Anisotropic two-photon Rabi model with a Stark term: bounds on ⟨σz⟩

A doublet (σz = ±1, σ₊ = σ₋† = |↑⟩⟨↓|) couples to an untruncated oscillator a. In units of a's quantum,
H = a†a + 0.1σz + 0.5σz a†a + 0.1(a²σ₊ + a†²σ₋) + 0.25(a†²σ₊ + a²σ₋).
Enclose ⟨σz⟩ in the lowest of the states that H connects to |0,↓⟩ (no quanta).

Bounds are rounded outwards (lower ones down, upper ones up), and pivots are rounded down. Widths come from the printed numbers.

a²σ₊ annihilates |0,↓⟩, and a†²σ₊ and a†²σ₋ alternately generate |0,↓⟩, |2,↑⟩, |4,↓⟩, |6,↑⟩, |8,↓⟩, …. In this chain d(n) = ⟨n|H|n⟩ and β(n) = ⟨n−1|H|n⟩², counting sites from 0.
|4j,↓⟩: d(2j) = 4j − 0.1 − 0.5(4j) = 2j − 0.1, β(2j) = 0.01(4j)(4j−1).
|4j+2,↑⟩: d(2j+1) = (4j+2) + 0.1 + 0.5(4j+2) = 6j + 3.1, β(2j+1) = 0.0625(4j+2)(4j+1).
Thus d = −0.1, 3.1, 1.9, 9.1, 3.9, 15.1, 5.9, 21.1, … and β = 0, 0.125, 0.12, 1.875, 0.56, 5.625, 1.32, 11.375, ….

The lowest state is a trial state for H + εσz, whose lowest level therefore obeys E(ε) ≤ E(0) + ε⟨σz⟩. So E(0) is needed from above, and E(±ε) from below. The state ψ = (100, −11, 2) has Σψ² = 10125 and Σdψ² = −1000 + 375.1 + 7.6 = −617.3, and the links subtract 2(1100√0.125 + 22√0.12) ≥ 793, so ⟨H⟩ ≤ (−617.3 − 793)/10125 ≤ −0.1392. Its own value of σz, (−10000 + 121 − 4)/10125 ≈ −0.976, is no bound.

For ε = 0.05, d(2j) = 2j − 0.15 and d(2j+1) = 6j + 3.15. For any weight q > 0, a link can lower the energy by at most qψ(n)² + (β/q)ψ(n−1)², by a completed square. So H ≥ diag R, with R(n) = d(n) − q(n) − β(n+1)/q(n+1) and q(0) = 0. The weights q(2j) = 0.4(4j) and q(2j+1) = 1.25(4j+2) give
R(2j) = 2j − 0.15 − 0.4(4j) − 0.05(4j+1) = 0.2j − 0.2,
R(2j+1) = 6j + 3.15 − 1.25(4j+2) − 0.025(4j+3) = 0.9j + 0.575.
Beyond site 3, R(n) ≥ R(4) = 0.2 ≥ x = −0.1883, so there the pivots of H − x, eliminated inwards by p(n) = d(n) − x − β(n+1)/p(n+1), are at least q(n). From q(4) = 3.2, rounding down:
p(3): 9.3383 − 0.56/3.2 → 9.1633
p(2): 2.0383 − 1.875/9.1633 → 1.8336
p(1): 3.3383 − 0.12/1.8336 → 3.2728
p(0): 0.0383 − 0.125/3.2728 → 0.0001
All are positive, so E(0.05) ≥ −0.1883.

For ε = −0.05, d(2j) = 2j − 0.05 and d(2j+1) = 6j + 3.05. The same q gives R(2j) = 0.2j − 0.1 and R(2j+1) = 0.9j + 0.475. Beyond site 3, R(n) ≥ R(4) = 0.3 ≥ x = −0.0908, and from q(4) = 3.2:
p(3): 9.1408 − 0.56/3.2 → 8.9658
p(2): 2.0408 − 1.875/8.9658 → 1.8316
p(1): 3.1408 − 0.12/1.8316 → 3.0752
p(0): 0.0408 − 0.125/3.0752 → 0.0001
So E(−0.05) ≥ −0.0908.

Hence ⟨σz⟩ ≥ (−0.1883 + 0.1392)/0.05 = −0.982 and ⟨σz⟩ ≤ (−0.1392 + 0.0908)/0.05 = −0.968. With more digits in the energies:
last site kept | ε | lower | upper | width/range of σz
1 | ±0.1 | −0.986 | −0.964 | 0.011
1 | ±0.01 | −1.07 | −0.88 | 0.095
1 | ±0.001 | −1.88 | −0.07 | 0.91
3 | ±0.1 | −0.9770 | −0.9738 | 0.0016
3 | ±0.01 | −0.97580 | −0.97515 | 3.3e-4
3 | ±0.001 | −0.9773 | −0.9737 | 0.0018
6 | ±0.1 | −0.9769 | −0.9738 | 0.0016
6 | ±0.01 | −0.97563 | −0.97532 | 1.6e-4
6 | ±0.001 | −0.975494 | −0.975462 | 1.6e-5

The curvature −E″(0) ≈ 0.030 adds about 0.030|ε| to the width at small ε, while errors in the energies are divided by |ε|. From the row with last site 6 and ε = ±0.001, −0.975494 ≤ ⟨σz⟩ ≤ −0.975462.